Certifying the spin gap of an acyclic C₁₁H₁₃ radical in the Hubbard model

The molecule is C₁₁H₁₃, with the SMILES [CH2]C(=C)C(=CC=C)C(=C)C=C. Its 11 carbons, numbered in that order, have one π orbital each, and the 10 bonds are 1–2–3, 4–5–6–7, 8–9, 10–11, 2–4, 4–8 and 8–10. The Hamiltonian is H = −t Σ hᵢⱼ + U Σ nᵢ↑nᵢ↓, where hᵢⱼ = Σσ (c†ᵢσ cⱼσ + h.c.) hops along a bond. Here t = 1 and U = 3, so energies are in units of t.

For 11 π electrons in this finite lattice model, E(S) is the lowest energy with total spin S. Which spin lies lowest, and by how much?

Bounds are rounded outwards (lower ones down, upper ones up). Gaps and percentages come from the rounded numbers.

The Hückel levels are ±2.2120, ±1.5462, ±1.4142, ±0.7515, ±0.3891 and 0, so 11 free electrons leave an open shell, with one in the orbital at 0. That level is spanned by |1⟩ − |3⟩. Atoms 1, 3, 4, 6, 9 and 10 form one sublattice, against five in the other, so Lieb's theorem gives S = 1/2, but not the size of the gap. The table has the first four of the six possible spins.

S | multiplets | free electrons | E(S) ≤ (Lanczos vector)
1/2 | 104,544 | −12.63 | −6.859
3/2 | 81,675 | −11.85 | −6.454
5/2 | 24,200 | −10.34 | −5.696
7/2 | 2,904 | −7.52 | −4.145

The trial states suggest Δ = E(3/2) − E(1/2) ≈ 0.405, but a positive lower bound on Δ needs a lower bound on E(3/2) above −6.859. We minimize ⟨H⟩ over moments for which ⟨A†B⟩ is a positive semidefinite matrix, and verify the dual solution in interval arithmetic. The sector enters as ⟨A†Z⟩ = 0 for Z = Σnᵢ − 11 and the total Sᶻ − S and S⁺, which annihilate a multiplet's top state. Moments are averaged over particle–hole conjugation and the symmetry (1↔3). Rung 0 draws A and B from 1, cᵢσ, nᵢ, nᵢ↑nᵢ↓, cᵢ↑cᵢ↓ and the spins Sᵢ, and each later rung adds a family, all together with adjoints, spin-rotated images and i ↔ j.

rung | added | moments | seconds | E(1/2) ≥ | E(3/2) ≥ | Δ ≥ | Δ ≤
0 | – | 387 and 387 | 0.3 | −12.627 | −11.848 | −4.989 | 6.173
1 | nᵢ↓cᵢ↑ on the 11 atoms | 524 and 524 | 0.6 | −7.547 | −7.065 | −0.206 | 1.093
2 | Sᶻᵢcⱼ↑ + S⁻ᵢcⱼ↓ on the 10 bonds | 974 and 974 | 2.0 | −7.110 | −6.706 | 0.153 | 0.656
3 | Sᶻᵢcₖ↑ + S⁻ᵢcₖ↓ on the 12 pairs i, k two bonds apart | 1848 and 1848 | 8.8 | −6.974 | −6.638 | 0.221 | 0.520
4 | nᵢcⱼ↑ on the 10 bonds | 2751 and 2751 | 29 | −6.966 | −6.610 | 0.249 | 0.512
5 | c†ⱼ↓cᵢ↑cᵢ↓ on the 10 bonds | 3862 and 3862 | 65 | −6.934 | −6.564 | 0.295 | 0.480
6 | c†ᵢσ cⱼσ′ and cᵢσ cⱼσ′ on the 10 bonds | 4323 and 4323 | 85 | −6.932 | −6.559 | 0.300 | 0.478

Rung 2 is the first to prove Δ > 0, and the last bracket is 44% as wide as the expected gap. For the other spins, rung 1 without the condition on S⁺ gives E(S) ≥ −6.132 for all S ≥ 5/2. So the ground state is a doublet, and these bounds put every other spin at least 0.300 higher. The differences of each rung's two lower bounds, 0.482, 0.404, 0.336, 0.356, 0.370 and 0.373 from rung 1 on, are only estimates. At rung 3, a rotation-invariant mixture with only ⟨S²⟩ ≥ 15/4 has 909 moments and gives E(3/2) ≥ −6.977, a loss of 0.339. Keeping Sᶻ = 3/2 but dropping the condition on S⁺ gives −6.641, a loss of 0.003.

Some uncertified moments at rung 6, beside the symmetry-averaged trial states', are:

moment | S = 1/2, optimum | S = 1/2, trial | S = 3/2, optimum | S = 3/2, trial
⟨Sᶻ₁⟩ | 0.280 | 0.300 | 0.335 | 0.342
⟨Sᶻ₂⟩ | −0.081 | −0.090 | −0.087 | −0.104
⟨Sᶻ₄⟩ | 0.039 | 0.041 | 0.125 | 0.163
⟨Sᶻ₅⟩ | −0.036 | −0.045 | 0.161 | 0.191
⟨Sᶻ₆⟩ | 0.017 | 0.020 | −0.017 | −0.035
⟨Sᶻ₇⟩ | −0.024 | −0.036 | 0.269 | 0.314
⟨Sᶻ₈⟩ | −0.016 | −0.015 | −0.006 | −0.035
⟨Sᶻ₉⟩ | 0.042 | 0.029 | 0.291 | 0.295
⟨h₁₂⟩ | 1.087 | 1.101 | 1.036 | 1.048
⟨h₂₄⟩ | 0.735 | 0.692 | 0.833 | 0.821
⟨h₄₅⟩ | 1.228 | 1.268 | 0.806 | 0.669
⟨h₄₈⟩ | 0.779 | 0.728 | 0.977 | 1.011
⟨h₅₆⟩ | 0.897 | 0.844 | 1.148 | 1.209
⟨h₆₇⟩ | 1.380 | 1.433 | 1.086 | 1.051
⟨h₈₉⟩ | 1.310 | 1.358 | 0.991 | 1.042
⟨h₈,₁₀⟩ | 0.743 | 0.719 | 0.841 | 0.758
electrons per orbital at −0.7515 | 1.763 | 1.764 | 1.650 | 1.702
electrons per orbital at −0.3891 | 1.608 | 1.657 | 1.138 | 1.077
electrons per orbital at 0.0000 | 1.000 | 1.000 | 1.000 | 1.000
electrons per orbital at 0.3891 | 0.392 | 0.343 | 0.862 | 0.923
electrons per orbital at 0.7515 | 0.237 | 0.236 | 0.350 | 0.298

For other values of U the first rungs give these lower bounds on Δ.

U | E(1/2) ≤ | E(3/2) ≤ | difference | rung 1 | rung 2 | rung 3
1 | −10.246 | −9.639 | 0.607 | 0.442 | 0.531 | 0.555
2 | −8.339 | −7.850 | 0.489 | 0.075 | 0.310 | 0.358
4 | −5.730 | −5.390 | 0.340 | −0.386 | 0.046 | 0.135
8 | −3.288 | −3.091 | 0.197 | −0.524 | −0.091 | 0.040
16 | −1.714 | −1.611 | 0.103 | −0.358 | −0.077 | 0.027